A two-dimensional donor in a disc with a magnetic field and a flux line: local-energy bounds

In effective atomic units, H = ½(−i∇ + A)² − 1/r acts in the 2D continuum region r < 1.5, with ψ = 0 at r = 1.5. The vector potential A_φ = 2r + (1/3)/r describes a uniform field B = 4 and a line of 1/3 flux quanta at the centre. States go as e^(imφ). The wave function is regular at r = 0. Bound E, the lowest level with m = 0, from both sides. Levels are counted within that sector.

Bounds, including intermediate ones, are rounded outwards (lower ones down, upper ones up). Gaps and shortfalls come from the printed numbers.

Here ½(m/r + A_φ)² = (1/18)/r² + 2/3 + 2r², so the kinetic energy has angular momentum 1/3. The terms 2/3 + 2r² are at least 2/3. Removing the wall at r = 1.5 lowers every level, to the Coulomb level n = 1/3 + 1/2 = 5/6, so E ≥ −1²/(2·(5/6)²) + 2/3 ≥ −0.05334. A share 0.62 of the kinetic energy holds −1/r above its level n = 5/6, −0.72/0.62. The other 0.38 sees the empty cavity, whose lowest level exceeds 1.872, so E ≥ 0.38·1.872 − 0.72/0.62 + 2/3 ≥ 0.2167. The tangent 1/r ≤ (1/18)/r² + 9/2 turns the empty cavity's Bessel order 1/3 into 0. That function's first positive zero exceeds 2.404, so E ≥ 2.404²/4.5 − 9/2 + 2/3 ≥ −2.550.

Put r = 1.5x and write the radial function as r^(1/3) f(x). On 0 < x < 1,
  Hf = [−12x f″ − 20f′ − (36 − 36x − 243x³)f]/(54x).
The boundary condition is f(1) = 0. If f > 0 inside, E lies between the extremes of the local energy e = Hf/f (Barta). For e to stay finite, f needs f′(0) = −(9/5)f(0) (the cusp) and f″(1) = −(5/3)f′(1).

For f = a₀ + a₁x + a₂x² + a₃x³ that means 9a₀ + 5a₁ = 0, a₀ + a₁ + a₂ + a₃ = 0 and 5a₁ + 16a₂ + 33a₃ = 0, so f = 85 − 153x + 87x² − 19x³ = (1 − x)(85 − 68x + 19x²). Then e = (1000 − 1044x + 7113x² − 5508x³ + 1539x⁴)/(1530 − 1224x + 342x²), which is least near x = 0.02 and greatest at x = 1, so 0.65 ≤ E ≤ 775/162.

Degree 4 allows:
  f = (1 − x)(65 − 52x − 22x² + 27x³) = 65 − 117x + 30x² + 49x³ − 27x⁴,
  f′ = −117 + 60x + 147x² − 108x³,
  f″ = 60 + 294x − 324x²,
  54x·Hf = 4632x − 11760x² + 21159x³ − 25695x⁴ + 6318x⁵ + 11907x⁶ − 6561x⁷,
  e = (1544 − 2376x + 4677x² − 3888x³ − 1782x⁴ + 2187x⁵)/(1170 − 936x − 396x² + 486x³).
Expand both polynomials in x^j(1 − x)^(5 − j):
j | numerator | denominator | ratio
0 | 1544 | 1170 | 1.32
1 | 5344 | 4914 | 1.09
2 | 10613 | 7560 | 1.40
3 | 11327 | 5382 | 2.10
4 | 2689 | 1890 | 1.42
5 | 362 | 324 | 1.12
The denominators are positive, so f has no other zero and e is a weighted mean of the ratios. Rows 1 and 3, rounded outwards, prove 1.08 ≤ E ≤ 2.11. Subdivision sharpens that to 1.11 ≤ E ≤ 1.61, with e least at x = 1.

Degree 9 does better:
  f = (1 − x)(275 − 220x − 108x² + 4x³ + 276x⁴ − 135x⁵ − 94x⁶ + 93x⁷ − 19x⁸) = 275 − 495x + 112x² + 112x³ + 272x⁴ − 411x⁵ + 41x⁶ + 187x⁷ − 112x⁸ + 19x⁹,
  f′ = −495 + 224x + 336x² + 1088x³ − 2055x⁴ + 246x⁵ + 1309x⁶ − 896x⁷ + 171x⁸,
  f″ = 224 + 672x + 3264x² − 8220x³ + 1230x⁴ + 7854x⁵ − 6272x⁶ + 1368x⁷,
  54x·Hf = 20552x − 36636x² + 5897x³ + 13695x⁴ + 32124x⁵ − 109484x⁶ + 154024x⁷ − 108945x⁸ + 5247x⁹ + 46125x¹⁰ − 27216x¹¹ + 4617x¹²,
  e = (20552 − 16084x − 10187x² + 3508x³ + 35632x⁴ − 73852x⁵ + 80172x⁶ − 28773x⁷ − 23526x⁸ + 22599x⁹ − 4617x¹⁰)/(14850 − 11880x − 5832x² + 216x³ + 14904x⁴ − 7290x⁵ − 5076x⁶ + 5022x⁷ − 1026x⁸).
Expand both polynomials in x^j(1 − x)^(10 − j):
j | numerator | denominator | ratio
0 | 20552 | 14850 | 1.3840
1 | 189436 | 136620 | 1.3866
2 | 769897 | 555498 | 1.3860
3 | 1809228 | 1307880 | 1.3833
4 | 2739816 | 1973700 | 1.3882
5 | 2795656 | 2005398 | 1.3941
6 | 1944418 | 1402974 | 1.3859
7 | 933527 | 674946 | 1.3831
8 | 301395 | 216054 | 1.3950
9 | 58272 | 42120 | 1.3835
10 | 5424 | 3888 | 1.3951
Rows 7 and 10 prove 1.3831 ≤ E ≤ 1.3951.

The next level in the sector is Δ ≈ 6.54 higher. Polynomials fitted to flatten e about a numerical solution's energy, checked exactly, give:
degree | lower | upper | gap/Δ | seconds
5 | 1.33 | 1.52 | 0.029 | 0.007
7 | 1.3825 | 1.3912 | 0.0013 | 0.009
9 | 1.38652 | 1.38716 | 9.8e-5 | 0.01
11 | 1.3868344 | 1.3868406 | 9.5e-7 | 0.02

At E ≈ 1.387 the eigenfunction's series begins 1 − 1.8x + 0.405x² + 0.420x³ + 0.947x⁴ − 1.43x⁵, and f/275 begins 1 − 1.8x + 0.407x² + 0.407x³ + 0.989x⁴ − 1.49x⁵. The printed f of degree 9 has ⟨r⟩ ≈ 0.5555, against 0.5554 for the eigenfunction (both uncertified). Its bounds are 0.0018 Δ apart, while its mean energy is only 2.3e-8 Δ above E (from unrounded values). The comparison bounds fall short of the best upper bound by 0.22 Δ (free atom), 0.18 Δ (shared kinetic energy) and 0.60 Δ (inverse-square tangent).

Local-energy bounds on the same level with ∂ψ/∂r = −σψ at r = 1.5:
σ | lower | upper
0 | 1.0901 | 1.0902
0.7 | 1.1616 | 1.1617
7 | 1.3173 | 1.3174
∞ (ψ = 0) | 1.3868 | 1.3869